Which operators carry a lower bound: 4 electrons in 4 orbitals of phenylacetylene with its C2–C3 bond stretched to 1.95 Å

Phenylacetylene (C₈H₆, SMILES C#Cc1ccccc1, with its heavy atoms numbered from the left), with its C2–C3 bond stretched from 1.42 to 1.95 Å. Bond lengths in Å: C3–C4, C5–C6, C6–C7, C3–C8 1.39; C7–C8 1.38. We keep 4 electrons in 4 delocalized RHF/6-31G orbitals, named by their main parts, and freeze the other 50. Filled in the mean field: 1 = π(C4–C3–C8) + π(C6–C7–C8), 2 = π(C4–C3–C8) − π(C6–C7–C8). Empty: 3 = π*(C3–C8–C7) − π*(C5–C6–C7), 4 = π*(C3–C8–C7) + π*(C5–C6–C7).

Let a_p and b_p remove an up and a down electron from orbital p, and E_pq = a_p†a_q + b_p†b_q. Then H = Σ h_pq E_pq + ½ Σ (pq|rs) (E_pq E_rs − δ_qr E_ps) is defined by these rounded integrals, with h_pq = h_qp and (pq|rs) = (qp|rs) = (rs|pq). Any others are set to zero. That can drop small repulsion integrals, apart from their mean field, which we add to h. With that and the rounding, this H is only a model of the active space. Energies are in millihartree.
h11 = −1376, h22 = −1200, h33 = −924, h44 = −857, h13 = 33, h14 = 3, h23 = −42, h24 = 36, h34 = −93
(11|11) = 384, (11|22) = 295, (11|33) = 316, (11|44) = 344, (22|22) = 321, (22|33) = 296, (22|44) = 318, (33|33) = 348, (33|44) = 319, (44|44) = 431
(12|12) = 68, (13|13) = 58, (14|14) = 58, (23|23) = 57, (24|24) = 58, (34|34) = 82
(11|12) = 3, (11|13) = −34, (11|14) = −18, (11|23) = 36, (11|24) = −26, (11|34) = 69, (22|12) = −2, (22|13) = 23, (22|14) = 24, (22|23) = −2, (22|24) = −3, (22|34) = −11, (33|12) = 10, (33|13) = −2, (33|14) = −24, (33|24) = 24, (33|34) = 2, (44|12) = −69, (44|13) = −32, (44|14) = 19, (44|23) = −34, (44|24) = −41
(12|13) = 27, (12|14) = −20, (12|23) = 45, (12|24) = 31, (12|34) = 23, (13|14) = 31, (13|23) = 8, (13|24) = 20, (13|34) = −33, (14|23) = −3, (14|24) = −31, (14|34) = −24, (23|24) = −8, (23|34) = 50, (24|34) = −26

E₀ is the lowest energy of this finite-basis H for 4 electrons with total spin 0. ⟨H⟩ is linear in the moments γ_pq = ⟨E_pq⟩ and Γ(pq|rs) = ⟨E_pq E_rs⟩ − δ_qr γ_ps, the spin-free one- and two-electron reduced density matrices (RDMs). As H is real, we can take the state to be real, with γ_pq = γ_qp and Γ(pq|rs) = Γ(rs|pq) = Γ(qp|sr). Minimizing ⟨H⟩ over all values of the moments that meet a chosen set of necessary conditions is a semidefinite program, and gives a lower bound (the variational 2-RDM method, or bootstrap).

Our operators are the excitations E_pq, the triplet excitations M_pq = √6 b_p†a_q, the singlet pairs S_pq = b_q a_p + b_p a_q, the triplet pairs T_pq = √6 a_q a_p, the hole pairs S† and T†, and c_p = √2 a_p and c†. The square roots only clear fractions. Averaging a state over all directions of its spin leaves γ and Γ unchanged, so we always do so, for trial states too. Then γ and Γ determine the averages of our operators' products, through ⟨a_p†a_q⟩ = γ_pq/2, ⟨a_p†b_r†b_s a_q⟩ = [2Γ(pq|rs) + Γ(ps|rq)]/6 and ⟨a_p†a_r†a_s a_q⟩ = [Γ(pq|rs) − Γ(ps|rq)]/6, and the same with a and b exchanged.

The N-representability conditions that we impose are:
- Sum rules, two for the number of electrons and one for the total spin: Σ γ_pp = 4, Σ_r Γ(pq|rr) = 3γ_pq and Σ_r Γ(pr|rq) = 0.
- The square O†O has ⟨O†O⟩ ≥ 0 for every real combination O of the operators in a chosen basis, so that their moment matrix ⟨A†B⟩ is positive semidefinite. It has a block for each type of operator, and the constant 1 counts as type E. Complete blocks give the P (S, T), Q (S†, T†) and G (E, M) conditions.

For a cubic operator O, the three-body terms cancel in the anticommutator {O†, O} = O†O + OO†, which we take as its square. So ⟨{O†, O}⟩ ≥ 0 is one more condition on the same moments (Erdahl). Cubic operators in the basis get blocks of their own, with entries ⟨{A†, B}⟩. The blocks Ec and Ma hold the products E_pq c_r (spin 1/2) and M_pq a_r (spin 3/2), and if complete they give the T2 condition. Sc and Ta hold S_pq c_r (spin 1/2) and T_pq a_r (spin 3/2), and give T1. Not all are independent, as S_pq c_r + S_qr c_p + S_rp c_q = 0.

This H is small enough to diagonalize, so we do that first. To make a trial state, we take the main kets of the exact lowest state, and optimize and round their amplitudes. This trial state, which we don't normalize, gives an upper bound. In its kets, pq creates the singlet pair a_p†b_q† + a_q†b_p†, and pp creates a_p†b_p†.
ψ = 1000|11 22⟩ − 73|11 33⟩ − 65|22 33⟩ − 57|11 44⟩ − 55|22 44⟩ − 43|22 34⟩ − 39|12 44⟩ − 27|13 24⟩ + 23|12 33⟩ − 21|11 23⟩ + 21|11 34⟩ + 12|33 44⟩ − 7|13 22⟩ − 7|14 22⟩ + 5|23 44⟩
Its energy is U ≈ −3425.619, and its correlation energy, counted from its first ket, is 23. The orbitals hold 1.97, 1.97, 0.03 and 0.03 electrons. By the gap we mean U minus the lower bound, and by a gain or loss a rise or fall of the lower bound. We also use E₀ to judge our progress and decide when to stop.

With every linear and quadratic operator in the basis the gap is 1.228, and we keep those throughout. We start with all 116 cubic operators as well. The bound is then −3425.639, and the gap is 0.020. The question is which of our operators the bound needs, if we let the gap grow to a limit of about 0.92. Choices are made before rounding, and ties or very near ties are broken arbitrarily. Gains, losses and computed bounds follow from the rounded gaps, so a very small gain or loss shows as zero. Moments, matrix entries, weights and other diagnostics are each rounded from unrounded values, so they can disagree in the last digits, or show as zero when small. Numbers are computed in floating point unless they are called proved. Proved bounds are rounded outwards, and the windows between them come from the printed numbers, as do percentages. By the minimizer we mean the optimal moments, taken near their analytic centre if they aren't unique.

block | operators | gap without it | gap with no other cubic block
Ec | 64 | 0.054 | 0.020
Ma | 24 | 0.020 | 0.054
Sc | 24 | 0.020 | 0.054
Ta | 4 | 0.020 | 1.228

To make the search smaller, we first try removing each whole block, largest first, and do so unless the total loss would be too great. That removes blocks Ec, Ma and Ta, which leaves a gap of 0.054. We then try removing each operator in turn, and drop S13c2, S14c2, S14c3, S23c1, S23c4, S24c3 and S44c2, which add little. That leaves a gap of 0.057. From here we remove one operator at a time. Removing an operator is like adding an infinite ε to its diagonal entry in the moment matrix. As ε grows, the bound falls at the rate Z, the operator's diagonal entry in the certificate's Gram matrix. But Z shrinks as other operators take over, at first over the range r = −Z/(dZ/dε). So Zr is a rough guide to the loss. It is usually too low, and far too low if the others can't take over fully. One extra solve gives Z and r for every operator, from the interior-point solver's Hessian on the central path at a barrier weight of gap/200. The first time, we try every removal by solving again. After that we try the four with the least Zr, five at random, and those that lost least when last tried. We take the one that loses least, and the tables show it with a random sample of the others that we tried.

With 17 operators left, the gap is 0.057. We try 17 removals, and show 8.
operator | Z | r | Zr | loss
S11c2 | 0.033 | 0.21 | 0.007 | 0.011
S11c3 | 14 | 0.00061 | 0.009 | 0.015
S11c4 | 18 | 0.00053 | 0.010 | 0.008
S13c4 | 42 | 0.000051 | 0.002 | 0.002
S22c1 | 0.025 | 0.20 | 0.005 | 0.004
S22c4 | 10 | 0.00027 | 0.003 | 0.003
S33c1 | 14 | 0.00034 | 0.005 | 0.007
S33c2 | 10 | 0.00033 | 0.003 | 0.009
We remove S13c4. That makes S24c1 matter more: its loss rises from 0.004 to 0.078.

With 16 operators left, the gap is 0.059. We try 11 removals, and show 7.
operator | Z | r | Zr | loss
S11c3 | 15 | 0.0010 | 0.015 | 0.030
S11c4 | 16 | 0.00058 | 0.009 | 0.011
S12c4 | 59 | 0.00031 | 0.018 | 0.025
S22c1 | 0.022 | 0.22 | 0.005 | 0.010
S22c4 | 12 | 0.00044 | 0.005 | 0.008
S24c1 | 84 | 0.00018 | 0.015 | 0.078
S33c2 | 7.1 | 0.00050 | 0.004 | 0.008
We remove S33c2. That makes S22c3 matter more: its loss rises from 0.055 to 0.114.

With 15 operators left, the gap is 0.067. We try 14 removals, and show 6.
operator | Z | r | Zr | loss
S11c2 | 0.039 | 0.56 | 0.022 | 0.034
S11c3 | 12 | 0.0019 | 0.023 | 0.061
S22c1 | 0.010 | 1.1 | 0.011 | 0.022
S22c3 | 26 | 0.0019 | 0.049 | 0.114
S22c4 | 15 | 0.0016 | 0.024 | 0.026
S44c3 | 0.063 | 0.53 | 0.033 | 0.022
We remove S22c1. That makes S44c1 matter more: its loss rises from 0.036 to 0.054.

With 14 operators left, the gap is 0.089. We try 10 removals, and show 8.
operator | Z | r | Zr | loss
S11c2 | 0.021 | 0.72 | 0.015 | 0.025
S11c3 | 7.2 | 0.0021 | 0.015 | 0.055
S12c3 | 63 | 0.0010 | 0.063 | 0.050
S12c4 | 65 | 0.00082 | 0.053 | 0.049
S22c3 | 22 | 0.0023 | 0.051 | 0.117
S22c4 | 16 | 0.0031 | 0.050 | 0.047
S44c1 | 6.8 | 0.0046 | 0.031 | 0.054
S44c3 | 0.063 | 1.0 | 0.063 | 0.032
We remove S11c2. That makes S22c4 matter more: its loss rises from 0.047 to 0.063.

With 13 operators left, the gap is 0.114. We try 10 removals, and show 6.
operator | Z | r | Zr | loss
S12c4 | 72 | 0.0013 | 0.094 | 0.073
S22c4 | 19 | 0.0033 | 0.063 | 0.063
S33c1 | 3.6 | 0.010 | 0.036 | 0.085
S34c2 | 11 | 0.0031 | 0.034 | 0.068
S44c1 | 8.4 | 0.0053 | 0.045 | 0.079
S44c3 | 0.035 | 0.54 | 0.019 | 0.022
We remove S44c3. That makes S22c3 matter more: its loss rises from 0.120 to 0.179.

With 12 operators left, the gap is 0.136. We try 10 removals, and show 8.
operator | Z | r | Zr | loss
S11c3 | 8.8 | 0.0042 | 0.037 | 0.118
S11c4 | 14 | 0.0030 | 0.042 | 0.065
S12c3 | 40 | 0.0046 | 0.18 | 0.205
S12c4 | 80 | 0.0049 | 0.39 | 0.338
S22c4 | 20 | 0.010 | 0.20 | 0.269
S33c1 | 2.4 | 0.014 | 0.034 | 0.077
S34c1 | 13 | 0.0025 | 0.033 | 0.083
S34c2 | 9.0 | 0.0038 | 0.034 | 0.065
We remove S11c4.
The new minimizer has γ44 = 0.0263 (0.0259 in ψ). For A = S11c4, B = S12c4, C = S24c1 and D = S33c4,
⟨{A†, A}⟩ = 8 − 8γ11 − 4γ44 + 4Γ(11|11) + 4Γ(11|44) = 0.0747
⟨{A†, B}⟩ = −4γ12 + 4Γ(11|12) + 2Γ(12|44) = 0.03516, ⟨{B†, B}⟩ = 4 − 2γ11 − 2γ22 − 2γ44 + 2Γ(11|22) + Γ(11|44) + 2Γ(12|21) + Γ(22|44) = 0.0183
⟨{A†, C}⟩ = 2γ12 − 2Γ(11|12) − 2Γ(12|44) − 2Γ(14|42) = −0.0280, ⟨{B†, C}⟩ = −2 + γ11 + γ22 + γ44 − Γ(11|22) − Γ(12|21) + Γ(14|41) − Γ(22|44) − Γ(24|42) = −0.0127, ⟨{C†, C}⟩ = 4 − 2γ11 − 2γ22 − 2γ44 + Γ(11|22) + Γ(11|44) + 2Γ(22|44) + 2Γ(24|42) = 0.0156
⟨{A†, D}⟩ = 4Γ(13|13) = −0.529, ⟨{B†, D}⟩ = 4Γ(13|23) = −0.173, ⟨{C†, D}⟩ = −2Γ(13|23) = 0.087, ⟨{D†, D}⟩ = 8 − 8γ33 − 4γ44 + 4Γ(33|33) + 4Γ(33|44) = 7.78
So O = A − B + 0.7C + 0.04D has ⟨{O†, O}⟩ = −0.0023, against 0.0023 in ψ.

With 11 operators left, the gap is 0.201. We try 9 removals, and show 8.
operator | Z | r | Zr | loss
S12c4 | 88 | 0.0079 | 0.70 | 0.403
S22c3 | 32 | 0.020 | 0.64 | 0.377
S22c4 | 21 | 0.021 | 0.44 | 0.491
S24c1 | 66 | 0.0041 | 0.27 | 0.195
S33c1 | 3.5 | 0.013 | 0.046 | 0.095
S33c4 | 0.088 | 2.1 | 0.18 | 0.341
S34c1 | 15 | 0.0041 | 0.062 | 0.104
S34c2 | 13 | 0.0042 | 0.055 | 0.091
We remove S34c2. That makes S11c3 matter more: its loss rises from 0.141 to 0.226.
The new minimizer has γ44 = 0.0265 (0.0259 in ψ) and γ33 = 0.0304 (0.0292 in ψ). For A = S34c1, B = S44c1, C = S34c2 and D = S33c1,
⟨{A†, A}⟩ = 4 − 2γ11 − 2γ33 − 2γ44 + Γ(11|33) + Γ(11|44) + 2Γ(33|44) + 2Γ(34|43) = 0.01954
⟨{A†, B}⟩ = −4γ34 + 2Γ(11|34) + 4Γ(34|44) = −0.03763, ⟨{B†, B}⟩ = 8 − 4γ11 − 8γ44 + 4Γ(11|44) + 4Γ(44|44) = 0.0757
⟨{A†, C}⟩ = −2γ12 + Γ(12|33) + Γ(12|44) = 0.00021, ⟨{B†, C}⟩ = 2Γ(12|43) = 0.00417, ⟨{C†, C}⟩ = 4 − 2γ22 − 2γ33 − 2γ44 + Γ(22|33) + Γ(22|44) + 2Γ(33|44) + 2Γ(34|43) = 0.0193
⟨{A†, D}⟩ = −4γ34 + 2Γ(11|34) + 4Γ(33|34) = −0.0229, ⟨{B†, D}⟩ = 4Γ(34|34) = 0.0467, ⟨{C†, D}⟩ = 2Γ(12|34) = −0.0271, ⟨{D†, D}⟩ = 8 − 4γ11 − 8γ33 + 4Γ(11|33) + 4Γ(33|33) = 0.0847
So O = A + 0.7B − 0.6C − 0.3D has ⟨{O†, O}⟩ = −0.00086, against 0.00073 in ψ.

With 10 operators left, the gap is 0.292. We try 8 removals.
operator | Z | r | Zr | loss
S11c3 | 10 | 0.035 | 0.35 | 0.226
S22c3 | 28 | 0.029 | 0.81 | 0.383
S22c4 | 16 | 0.020 | 0.32 | 0.464
S24c1 | 47 | 0.0035 | 0.16 | 0.167
S33c1 | 0.43 | 0.037 | 0.016 | 0.029
S33c4 | 0.065 | 2.8 | 0.18 | 0.327
S34c1 | 14 | 0.0028 | 0.039 | 0.074
S44c1 | 5.8 | 0.013 | 0.075 | 0.148
We remove S33c1.

With 9 operators left, the gap is 0.321. We try 7 removals.
operator | Z | r | Zr | loss
S11c3 | 9.3 | 0.029 | 0.27 | 0.208
S12c3 | 46 | 0.010 | 0.46 | 0.487
S12c4 | 90 | 0.013 | 1.2 | 0.450
S24c1 | 46 | 0.0035 | 0.16 | 0.154
S33c4 | 0.066 | 2.9 | 0.19 | 0.342
S34c1 | 15 | 0.0028 | 0.042 | 0.062
S44c1 | 5.1 | 0.013 | 0.066 | 0.140
We remove S34c1.
The new minimizer has Γ(34|43) = 0.0007 (0.0027 in ψ; coefficient 82 in ⟨H⟩) and γ33 = 0.0311 (0.0292 in ψ). For A = S34c1 and B = S44c1,
⟨{A†, A}⟩ = 4 − 2γ11 − 2γ33 − 2γ44 + Γ(11|33) + Γ(11|44) + 2Γ(33|44) + 2Γ(34|43) = 0.0186
⟨{A†, B}⟩ = −4γ34 + 2Γ(11|34) + 4Γ(34|44) = −0.0390, ⟨{B†, B}⟩ = 8 − 4γ11 − 8γ44 + 4Γ(11|44) + 4Γ(44|44) = 0.0771
So O = A + 0.5B has ⟨{O†, O}⟩ = −0.0011, against 0.0017 in ψ.

With 8 operators left, the gap is 0.383. We try 6 removals, and show 5.
operator | Z | r | Zr | loss
S11c3 | 10 | 0.038 | 0.38 | 0.235
S12c4 | 83 | 0.012 | 1.0 | 0.470
S24c1 | 44 | 0.0038 | 0.17 | 0.211
S33c4 | 0.076 | 2.9 | 0.22 | 0.329
S44c1 | 0.91 | 0.058 | 0.053 | 0.107
We remove S44c1.
The new minimizer has γ24 = 0.004 (0.000 in ψ; coefficient 72 in ⟨H⟩) and Γ(22|44) = 0.0264 (0.0280 in ψ). For A = S24c1, B = S12c4, C = S12c3 and D = S44c1,
⟨{A†, A}⟩ = 4 − 2γ11 − 2γ22 − 2γ44 + Γ(11|22) + Γ(11|44) + 2Γ(22|44) + 2Γ(24|42) = 0.01336
⟨{A†, B}⟩ = −2 + γ11 + γ22 + γ44 − Γ(11|22) − Γ(12|21) + Γ(14|41) − Γ(22|44) − Γ(24|42) = −0.01174, ⟨{B†, B}⟩ = 4 − 2γ11 − 2γ22 − 2γ44 + 2Γ(11|22) + Γ(11|44) + 2Γ(12|21) + Γ(22|44) = 0.0179
⟨{A†, C}⟩ = γ34 + Γ(13|41) − Γ(22|34) − Γ(23|42) = −0.00959, ⟨{B†, C}⟩ = −2γ34 + Γ(11|34) + Γ(22|34) = −0.00070, ⟨{C†, C}⟩ = 4 − 2γ11 − 2γ22 − 2γ33 + 2Γ(11|22) + Γ(11|33) + 2Γ(12|21) + Γ(22|33) = 0.0193
⟨{A†, D}⟩ = −4γ24 + 2Γ(11|24) + 4Γ(24|44) = −0.0050, ⟨{B†, D}⟩ = 2γ24 − 2Γ(11|24) − 2Γ(12|41) − 2Γ(24|44) = −0.0024, ⟨{C†, D}⟩ = −2Γ(24|34) = −0.0087, ⟨{D†, D}⟩ = 8 − 4γ11 − 8γ44 + 4Γ(11|44) + 4Γ(44|44) = 0.079
So O = A + 0.7B + 0.6C + 0.1D has ⟨{O†, O}⟩ = −0.0010, against 0.00091 in ψ.

With 7 operators left, the gap is 0.490. We try 6 removals, and show 5.
operator | Z | r | Zr | loss
S11c3 | 10 | 0.045 | 0.45 | 0.294
S12c4 | 81 | 0.013 | 1.1 | 0.433
S22c3 | 29 | 0.053 | 1.5 | 0.398
S22c4 | 15 | 0.027 | 0.41 | 0.423
S24c1 | 32 | 0.0053 | 0.17 | 0.201
We remove S24c1.
The new minimizer has Γ(14|32) = 0.0003 (−0.0026 in ψ; coefficient −6 in ⟨H⟩) and γ44 = 0.0273 (0.0259 in ψ). For A = S12c4, B = S24c1, C = S22c3 and D = S11c3,
⟨{A†, A}⟩ = 4 − 2γ11 − 2γ22 − 2γ44 + 2Γ(11|22) + Γ(11|44) + 2Γ(12|21) + Γ(22|44) = 0.0172
⟨{A†, B}⟩ = −2 + γ11 + γ22 + γ44 − Γ(11|22) − Γ(12|21) + Γ(14|41) − Γ(22|44) − Γ(24|42) = −0.0140, ⟨{B†, B}⟩ = 4 − 2γ11 − 2γ22 − 2γ44 + Γ(11|22) + Γ(11|44) + 2Γ(22|44) + 2Γ(24|42) = 0.0151
⟨{A†, C}⟩ = 2Γ(12|43) = −0.0006, ⟨{B†, C}⟩ = 2Γ(13|42) = 0.0206, ⟨{C†, C}⟩ = 8 − 8γ22 − 4γ33 + 4Γ(22|22) + 4Γ(22|33) = 0.079
⟨{A†, D}⟩ = 2Γ(12|34) = −0.0273, ⟨{B†, D}⟩ = −2Γ(12|34) − 2Γ(14|32) = 0.0268, ⟨{C†, D}⟩ = 4Γ(12|12) = 0.050, ⟨{D†, D}⟩ = 8 − 8γ11 − 4γ33 + 4Γ(11|11) + 4Γ(11|33) = 0.079
So O = A + 0.8B − 0.4C + 0.3D has ⟨{O†, O}⟩ = −0.0040, against 0.00067 in ψ.

With 6 operators left, the gap is 0.691. We try 6 removals.
operator | Z | r | Zr | loss
S11c3 | 11 | 0.026 | 0.29 | 0.177
S12c3 | 34 | 0.012 | 0.41 | 0.357
S12c4 | 44 | 0.016 | 0.70 | 0.301
S22c3 | 25 | 0.042 | 1.1 | 0.384
S22c4 | 21 | 0.027 | 0.57 | 0.385
S33c4 | 0.085 | 3.4 | 0.29 | 0.344
We remove S11c3.
The new minimizer has Γ(11|33) = 0.025 (0.029 in ψ) and Γ(22|44) = 0.023 (0.028 in ψ). For A = S12c4, B = S11c3 and C = S22c3,
⟨{A†, A}⟩ = 4 − 2γ11 − 2γ22 − 2γ44 + 2Γ(11|22) + Γ(11|44) + 2Γ(12|21) + Γ(22|44) = 0.0157
⟨{A†, B}⟩ = 2Γ(12|34) = −0.0286, ⟨{B†, B}⟩ = 8 − 8γ11 − 4γ33 + 4Γ(11|11) + 4Γ(11|33) = 0.072
⟨{A†, C}⟩ = 2Γ(12|43) = −0.0009, ⟨{B†, C}⟩ = 4Γ(12|12) = 0.0505, ⟨{C†, C}⟩ = 8 − 8γ22 − 4γ33 + 4Γ(22|22) + 4Γ(22|33) = 0.078
So O = A + 0.7B − 0.4C has ⟨{O†, O}⟩ = −0.0041, against 0.0045 in ψ.

Every removal that we try now would take the gap past our limit, so we stop. A check of all the removals shows that the cheapest, of S12c4, would raise it to 1.013. We end with these 5 cubic operators, for which the bound is −3426.487 and the gap is 0.868:
Block Sc: S12c3, S12c4, S22c3, S22c4, S33c4

Losses don't add. Two operators that can stand in for each other lose more together than the sum, and two that need each other lose less. We try all 10 pairs that share an orbital or a block. These are the three that lose most relative to the sum, the two that lose least, and two more at random:
A | B | without A | without B | without both
S12c3 | S12c4 | 0.247 | 0.145 | 0.346
S12c3 | S22c3 | 0.247 | 0.358 | 0.360
S12c3 | S22c4 | 0.247 | 0.233 | 0.360
S12c3 | S33c4 | 0.247 | 0.221 | 0.357
S12c4 | S22c4 | 0.145 | 0.233 | 0.238
S22c3 | S22c4 | 0.358 | 0.233 | 0.360
S22c4 | S33c4 | 0.233 | 0.221 | 0.257

For comparison, a greedy search upwards from no cubic operators picks these, with the gap after each: S13c2, S33c2 and S34c2 → 0.910; S11c2 → 0.816; S14c3 → 0.759.

The dual solution is a certificate: it writes ⟨H⟩ as the bound plus nonnegative terms, such as weighted squares. A term's slack is its value in ψ, so the slacks add up to the gap and show where the bound, or ψ, falls short. In a tight certificate, an operator's square can therefore have a large weight only if the operator nearly annihilates ψ. A certificate's split into squares isn't unique, so squares that we quote in different places can come from different splits.

The sum-of-squares certificate for the conditions that we chose, rounded to rational numbers and verified in exact arithmetic, proves E₀ ≥ −3426.488. These are some of its main squares:
weight | operator | slack
76 | E14 − 0.72 E23 − 0.36 E24 + 0.34 + … | 0.09
61 | S11† + 0.39 S22† + 0.33 S12† + 0.3 S23† + … | 0.02
29 | S44 + 0.83 S33 − 0.51 S14 − 0.26 S13 + … | 0.06
25 | M13 + 0.69 M14 + 0.66 M23 − 0.44 M24 + … | 0.05
41 | S12c3 + 0.66 S22c3 − 0.36 S22c4 + 0.24 S12c4 + … | 0.10
15 | S22c4 − 0.82 S12c4 − 0.61 S22c3 + 0.04 S33c4 | 0.03
Since S12c3 takes an electron from the nearly empty orbital 3, and its adjoint puts an electron into the nearly full orbital 2, both nearly annihilate ψ, and its square averages to only 0.020 there.
Since S22c4 takes an electron from the nearly empty orbital 4, and its adjoint puts an electron into the nearly full orbital 2, both nearly annihilate ψ, and its square averages to only 0.083 there.

With the trial state, we have proved −3426.488 ≤ E₀ ≤ −3425.619, a window of 0.869, or 3.8% of ψ's correlation energy. Our earlier diagonalization gave E₀ ≈ −3425.638, so the lower bound is off by 0.850 and the upper by 0.019.